Stability against breakup of charges (−1, +2, +2, −2, −1) of masses (5, 3, 3, 3, 1)

Five point charges move in continuous three-dimensional space, with H = Σ pᵢ²/2mᵢ + Σᵢ<ⱼ qᵢqⱼ/rᵢⱼ and ħ = 1. Particles 1 to 5 have charges −1, +2, +2, −2, −1 and masses 5, 3, 3, 3, 1. E is the bottom of the spectrum, at zero total momentum, with identical particles symmetric in space. Labels such as 12 name groups of particles. Is there a bound state, and by how much?

All bounds are rounded outwards (lower ones down, upper ones up), with T rounded up. Percentages come from the printed numbers and, except the first trial function's, are rounded down.

By the HVZ theorem the continuum starts at the lowest breakup into two fragments. A trial energy proves binding only against lower bounds on those. A fragment with no attraction counts as 0, and a pair with attraction −g/r and ν = 1/mᵢ + 1/mⱼ has −g²/(2ν). Triples are bounded below by a verified local energy (Barta) or by their pairs, and quadruples by a splitting into triples. Upper bounds come from Gaussians or from their own breakups. Rounded outwards:
12, 13: g = 2, ν = 8/15, energy −3.75
24, 34: g = 4, ν = 2/3, energy −12
25, 35: g = 2, ν = 4/3, energy −1.5
123: [−3.7565, −3.7500], not shown to be below its pair 12
124, 134: [−12.0245, −12.0000], not shown to be below its pair 24
125, 135: [−4.2291, −4.2192], at least 12% below its pair 12
234: [−12.6615, −12.5761], at least 4.8% below its pair 24
235: [−1.5022, −1.5000], not shown to be below its pair 25
245, 345: [−12.0255, −12.0000], not shown to be below its pair 24
1234: [−18.2467, −16.5357]
1235: [−5.4934, −5.2500]
1245, 1345: [−12.0177, −12.0000]
2345: [−15.1082, −14.1431]

The breakups, up to symmetry, are:
fragments | their charges | energy
1234 + 5 | +1, −1 | [−18.2467, −16.5357]
125 + 34 | 0, 0 | [−16.2291, −16.2192]
245 + 13 | −1, +1 | [−15.7755, −15.7500]
2345 + 1 | +1, −1 | [−15.1082, −14.1431]
124 + 35 | −1, +1 | [−13.5245, −13.5000]
234 + 15 | +2, −2 | [−12.6615, −12.5761]
1245 + 3 | −2, +2 | [−12.0177, −12.0000]
1235 + 4 | +2, −2 | [−5.4934, −5.2500]
123 + 45 | +3, −3 | [−3.7565, −3.7500]
235 + 14 | +3, −3 | [−1.5022, −1.5000]
145 + 23 | −4, +4 | 0
The lowest is 1234 + 5. If the lowest breakup has oppositely charged fragments, their 1/r tail binds them. So it's enough to get below the breakups whose fragments aren't oppositely charged, which lie at or above −16.2291 (125 + 34). The fragments 1234 + 5 already do, so the system is bound whatever a trial function gives.

A first trial function is exp(−Σ aᵢⱼrᵢⱼ²), with a₁₂ = a₁₃ = 1.7, a₂₄ = a₃₄ = 4.4, a₂₅ = a₃₅ = 0.10 and the rest zero. Its kinetic energy is (3/2)Σaν ≈ (3/2)(2 × 1.7 × 8/15 + 2 × 4.4 × 2/3 + 2 × 0.10 × 4/3) ≈ 11.92. Each ⟨1/r⟩ is √(8/(πΩ)), where Ω is the pair's resistance in a network of conductances aᵢⱼ: Ω₁₂ = Ω₁₃ = 0.3748, Ω₁₄ = 0.4078, Ω₁₅ = 5.294, Ω₂₃ = 0.3226, Ω₂₄ = Ω₃₄ = 0.1943, Ω₂₅ = Ω₃₅ = 5.081, Ω₄₅ = 5.114. The potential energy is −4 × 2.607 + 2 × 2.499 + 0.6936 + 4 × 2.810 − 8 × 3.620 − 4 × 0.7079 + 2 × 0.7057 ≈ −23.88. The total, about −11.96, is 34% short of −18.2467.

Sums of such Gaussians, symmetrized and with every aᵢⱼ locally optimized as a random search adds terms, under a growing cap on their widths, give in ball arithmetic the upper bounds U. Margins are relative, and rounded down.
Gaussians | U | margin below −18.2467 | below −16.5357 (no proof) | seconds
1 | −14.07 | −22.9% | −15.0% | 0.03
4 | −16.20 | −11.3% | −2.04% | 0.1
12 | −16.80 | −7.93% | 1.59% | 0.6
35 | −16.9747 | −6.98% | 2.65% | 2.0
100 | −17.0206 | −6.72% | 2.93% | 6.7
300 | −17.0293 | −6.68% | 2.98% | 31

The system is bound, as argued above. But U doesn't get below −18.2467, so no least binding energy is proved. A separate splitting of H into triples gives E ≥ −19.995, so the binding energy is at most 3.46.

In the last trial state (⟨1/r⟩ is rounded so as to raise the energy, and ⟨r⟩ is uncertified):
pairs | qᵢqⱼ | ⟨1/r⟩ | ⟨r⟩ | ⟨r⟩ of the pair alone
12, 13 | −2 | 3.0163 | 0.493 | 0.400
14 | +2 | 2.3673 | 0.556 | –
15 | +1 | 0.89333 | 1.59 | –
23 | +4 | 2.2514 | 0.573 | –
24, 34 | −4 | 4.3317 | 0.392 | 0.250
25, 35 | −2 | 0.94275 | 1.58 | 1.00
45 | +2 | 0.89918 | 1.59 | –
Its potential energy is thus V ≤ −34.057, and its kinetic energy is found to be T ≤ 7.4651/m₁ + 12.963/m₂ + 12.963/m₃ + 19.187/m₄ + 0.49934/m₅. For other masses the same state, best dilated, gives E ≤ −V²/(4T). That proves binding if it's below each breakup whose fragments don't have opposite charges, since a 1/r tail binds any that do. For a fragment of three or more, lighter particles keep the lower bound, and ones f times as heavy at worst multiply it by f. For example:
change | T | E ≤ | those breakups ≥ | verdict
m₁ × 0.8 | 17.404 | −16.661 | −16.230 (125 + 34) | bound
m₁ × 1.25 | 16.732 | −17.330 | −17.287 (125 + 34) | bound
m₂ × 0.8 | 18.111 | −16.010 | −16.230 (125 + 34) | undecided
m₂ × 1.25 | 16.166 | −17.937 | −17.563 (135 + 24) | bound
m₄ × 0.8 | 18.629 | −15.565 | −14.896 (125 + 34) | bound
m₄ × 1.25 | 15.751 | −18.409 | −17.563 (125 + 34) | bound
m₅ × 0.8 | 17.155 | −16.902 | −16.230 (125 + 34) | bound
m₅ × 1.25 | 16.931 | −17.126 | −17.287 (125 + 34) | undecided
m₂ and m₃ × 0.8 | 19.191 | −15.109 | −14.896 (125 + 34) | bound
m₂ and m₃ × 1.25 | 15.302 | −18.949 | −18.620 (125 + 34) | bound